Certified correlations of the spin-1 Heisenberg chain with pendant triangles

Each cell n ∈ ℤ has spins aₙ, bₙ and cₙ of length 1 (ħ = 1), and

H = Σₙ [aₙ·aₙ₊₁ + 1.5 (aₙ·bₙ + aₙ·cₙ) + bₙ·cₙ].

Bound the mean of O = bₙ·cₙ, averaged over n, in every ground state, and then other correlations.

Bounds are rounded outwards (lower ones down, upper ones up). Widths come from the printed bounds.

The spectrum of O runs from −2 to 1. A matrix-product state of bond dimension χ = 48 has energy at most U = −4.4487 per cell. A ground state of H is a trial state for H + tΣₙO, so if that operator's energy is at least L(t), then t⟨O⟩ ≥ L(t) − U.

For t = 1, that operator is the sum of the translates of

K = a₁·a₂ + 1.5 a₁·b₁ + 1.5 a₁·c₁ + 2 b₁·c₁.

For total spin 0, with a₁ + b₁ of length 0, 1 or 2, the matrix is [[−3, √3, 0], [√3, −15/4, √15/4], [0, √15/4, −21/4]]. The lowest sectors of K begin at −6 for total spin 0, −5.792 for 1 and −3.373 for 2. So ⟨O⟩ ≥ (−6 + 4.4487)/1 ≥ −1.552.

For t = −0.25, take

K = a₁·a₂ + 1.5 a₁·b₁ + 1.5 a₁·c₁ + 0.75 b₁·c₁.

The lowest sectors of K begin at −3.5 for total spin 0, −4.542 for 1 and −4.6231 for 2. The lowest is a root of 64λ³ + 176λ² − 676λ − 563. So ⟨O⟩ ≤ (−4.624 + 4.4487)/(−0.25) ≤ 0.702.

Averaged over translations, any state's density matrix on the consecutive sites a₁, b₁, c₁, a₂, b₂, c₂, a₃ (written a₁…a₃) has equal marginals on its first and last four spins. Minimizing the energy over all such matrices, at round values of t picked with hindsight from the optimization below, gives:

t | L(t) | ⟨O⟩
−0.5 | −4.723 | ≤ 0.549
−0.2 | −4.4230 | ≤ −0.128
−0.1 | −4.4475 | ≤ −0.012
0.5 | −5.048 | ≥ −1.199
1 | −5.548 | ≥ −1.100
2 | −7.501 | ≥ −1.527

With t optimized for each side, and shown rounded, the interval closes as follows. Each row rests on separate certificates, which are not printed. Widths are fractions of the operator's spectral range.

best cluster tried of each length, by L(0) | L(0) | best t (lower, upper) | ⟨O⟩ | width | time
a₁…a₂ | −4.793 | 0.7924, −0.2097 | −1.434 to 0.640 | 69% | 0.08 s
a₁…b₂ | −4.793 | 0.7924, −0.2097 | −1.434 to 0.640 | 69% | 0.2 s
a₁…c₂ | −4.793 | 0.7924, −0.2097 | −1.434 to 0.640 | 69% | 0.3 s
a₁…a₃ | −4.548 | 1.04, −0.1622 | −1.095 to −0.391 | 23% | 2 s

Without any U, a₁…a₃ allows −2 to 1; with U = −3.12499 (χ = 1), −2 to 1; with U = −3.957 (χ = 2), −1.564 to 1; with U = −4.333 (χ = 4), −1.205 to 0.322; with U = −4.404 (χ = 8), −1.137 to −0.116.

The same method bounds other means. The last two columns, from the density matrix that gives L(0) and from the trial state, are uncertified.

operator | spectral range | proved on a₁…a₃ | width | at L(0) | trial state
aₙ·aₙ₊₁ | 3 | −1.253 to −0.621 | 21% | −0.996 | −0.835
aₙ·bₙ | 3 | −1.146 to −0.506 | 21% | −0.851 | −0.871
bₙ·cₙ | 3 | −1.095 to −0.391 | 23% | −1.000 | −1.000
(aₙ·bₙ)² | 3 | 1.024 to 1.834 | 27% | 1.274 | 1.236
(bₙ·cₙ)² | 3 | 1 to 1.283 | 9.4% | 1.000 | 1.000
cₙ·aₙ₊₁ | 3 | 0.033 to 0.741 | 24% | 0.423 | 0.358
(cₙ·aₙ₊₁)² | 3 | 1 to 1.268 | 8.9% | 1.069 | 1.119
cₙ·bₙ₊₁ | 3 | −1.098 to 0.399 | 50% | −0.249 | −0.207
cₙ·aₙ₊₂ | 3 | −1.083 to 0.156 | 41% | −0.498 | −0.217

The signs of ⟨cₙ·bₙ₊₁⟩ and ⟨cₙ·aₙ₊₂⟩ stay open.